Bose–Bose mixture on the ladder with unequal legs at filling 1/2 + 1/2

Each site of the infinite ladder with unequal legs (one leg of A sites and one of B sites) holds any number of bosons a and b, with n = n_a + n_b. An A site (1/2 of all) has 2 AA bonds and 1 rung bond, and a B site has 2 BB bonds and 1 rung bond.
H = −Σ_AA K_ij − 3 Σ_BB K_ij − ¼ Σ_rung K_ij + Σ u_i, with K_ij = a_i†a_j + ¼b_i†b_j + h.c. and u = 6n_a(n_a − 1) + 6n_b(n_b − 1) + 6n_a n_b, to which B sites add 12n.
Bound e, the lowest energy per site at mean density ⟨n_a⟩ = 1/2 and ⟨n_b⟩ = 1/2.

Bounds and percentage ranges are rounded outwards (lower ends down, upper ends up), and the tail's coefficients down. Gaps and other percentages come from the printed numbers.

Anderson's bound writes H as a sum of overlapping cluster Hamiltonians h, each at least its lowest level. A chemical potential handles the density: replacing u by v = u − 6n_a − 9n_b shifts e by −7.5. Each h conserves N = Σ n, so small N can be diagonalized (levels at or near the minimum are rounded down, to certified floors). For the tail of large N, h is bounded by a sum of one-site floors, since K_ij ≤ κ_i + κ_j with κ = n_a + ¼n_b, and minimizing over the composition gives u ≥ (9/2)n² − 6n before the shift on B. Of the coefficients of n_a and n_b, the lower is used for n.
An AA bond has h = −K₁₂ + (4/9)(v₁ + v₂). On |a, b⟩, |ab, 0⟩ (symmetrized) it is [−20/3, −5/4; −5/4, −4]. For N = 0…4 the lowest levels, with their (N_a, N_b), are 0, −4.25 (0, 1), −8.046 (0, 2), −9.0565 (1, 2), −8.716 (2, 2). For whole n the floor is 2n² − (83/12)n ≥ 3n − 71/6 on each end, so h ≥ 3N − 71/3, which is at least −8.6667 from N = 5 on.
A BB bond has h = −3K₁₂ + 0.48(v₁ + v₂). On |a, b⟩, |ab, 0⟩ (symmetrized) it is [4.32, −15/4; −15/4, 7.2]. For N = 0…2 the lowest levels, with their (N_a, N_b), are 0, −0.1201 (1, 0), 1.743 (1, 1). For whole n the floor is 2.16n² − 3n ≥ 3n − 3.84 on each end, so h ≥ 3N − 7.68, which is at least 1.32 from N = 3 on.
A rung bond, from A to B, has h = −¼K₁₂ + (1/9)v₁ + 0.04v₂. On |0, ab⟩, |b, a⟩, |a, b⟩, |ab, 0⟩ it is [0.6, −1/16, −1/4, 0; −1/16, −0.76, 0, −1/4; −1/4, 0, −41/75, −1/16; 0, −1/4, −1/16, −1]. For N = 0…4 the lowest levels, with their (N_a, N_b), are 0, −1.003 (0, 1), −1.1637 (1, 1), −1.006 (1, 2), −0.642 (2, 2). For whole n the floor is 0.5n² − (83/48)n ≥ 0.7n − 343/120 on A and 0.18n² − 0.25n ≥ 0.7n − 1.23 on B, so h ≥ 0.7N − 4.0884, which is at least −0.5884 from N = 5 on.
So e ≥ 7.5 + 1/2 × (−9.0565) + 1/2 × (−0.1201) + 1/2 × (−1.1637) ≥ 2.329.

Trial states bound e from above. The best Gutzwiller product of one-site states that was found has probabilities P(0), P(1), … ≈ <0.001, 0.249, 0.733, 0.018, <0.001, … with |⟨a⟩| = 0.59 and |⟨b⟩| = 0 on A, and 0.777, 0.216, 0.007, <0.001, … with |⟨a⟩| = 0.47 and |⟨b⟩| = 0 on B. From its unrounded amplitudes, on-site energy 3.8454 and hopping −1.0719 give e ≤ 2.774. Products of clusters of 2 sites, holding 1/2 of the AA bonds and 1/2 of the BB bonds, give 2.729. Matrix-product states of bond dimension 2, 4 and 8 give 2.711, 2.674 and 2.659.

In the table, a cluster's bonds first have equal weights within a class, each with its share of its ends. Then each u, n_a, n_b and bond gets its own weight. The chemical potential is optimized for every entry. Sectors up to the listed N (lower for a row's smaller clusters) are certified one by one, on symmetric states, which hold the lowest level by Perron–Frobenius. A star is all the bonds at one site. Gaps from the reweighted bounds to 2.659 are relative to T = 1.22, the size of the hopping energy in the matrix-product state.
clusters | sites | N ≤ | states in the largest sector | e ≥ (equal) | e ≥ (reweighted) | gap | seconds
bonds | 2, 2, 2 | 18 | 100 | 2.332 | 2.349 | 25% | 3
pairs of adjacent bonds of one class + rung bonds | 3, 3, 2 | 12 | 400 | 2.423 | 2.440 | 18% | 5
stars | 4, 4 | 13 | 5200 | 2.507 | 2.525 | 11% | 18
4-rings | 4 | 10 | 1568 | 2.443 | 2.443 | 18% | 0.9

Once averaged over the lattice's symmetries, a state has the same ⟨n⟩, ⟨u⟩ and ⟨K⟩ throughout each class, and reweighting exploits that. The optimum of the equally weighted stars has these uncertified averages:
part | averages | its best share of the class's u or K
α: 1 A site of degree 3 | ⟨n⟩ = 1.64, ⟨u⟩ = 4.07 | 0.56
β: 2 A sites of degree 1 | ⟨n⟩ = 1.66, ⟨u⟩ = 4.10 | 0.41
γ: 1 B site of degree 1 | ⟨n⟩ = 0.04, ⟨u⟩ = 0.52 | 0.14
2 AA bonds α–β | ⟨K⟩ = 1.07 | 1.00
1 rung bond α–γ | ⟨K⟩ = 0.30 | 0.48
δ: 1 B site of degree 3 | ⟨n⟩ = 0.34, ⟨u⟩ = 4.14 | 0.53
ε: 2 B sites of degree 1 | ⟨n⟩ = 0.33, ⟨u⟩ = 3.97 | 0.33
ζ: 1 A site of degree 1 | ⟨n⟩ = 2.00, ⟨u⟩ = 6.14 | 0.03
2 BB bonds δ–ε | ⟨K⟩ = 0.67 | 1.00
1 rung bond δ–ζ | ⟨K⟩ = 0.42 | 0.52
After reweighting, ⟨u⟩ = 4.27 on A sites, ⟨u⟩ = 3.89 on B sites, ⟨K⟩ = 1.06 on AA bonds, ⟨K⟩ = 0.45 on rung bonds and ⟨K⟩ = 0.64 on BB bonds. Leaving the weights of n, of u or of the bonds unoptimized gives 2.522, 2.523 or 2.525. With all weights free, also making equivalent sites agree on every P(n) up to n = 4 gives 2.526. Thus 2.526 ≤ e ≤ 2.659, and the Gutzwiller bound is too high by 9.4% to 21% of T.

With the hopping scaled by s, using reweighted 4-rings:
s | e ≥ | Gutzwiller e ≤
1/4 | 2.977 | 3.001
1/2 | 2.911 | 3.001
3/4 | 2.793 | 2.974
5/4 | 1.935 | 2.458
3/2 | 1.414 | 2.069
2 | 0.351 | 1.139
As e is concave in s, the true hopping energy at s = 1 is at least (0.351 − 2.659)/1 = −2.308 and at most (2.659 − 2.793)/0.25 = −0.536.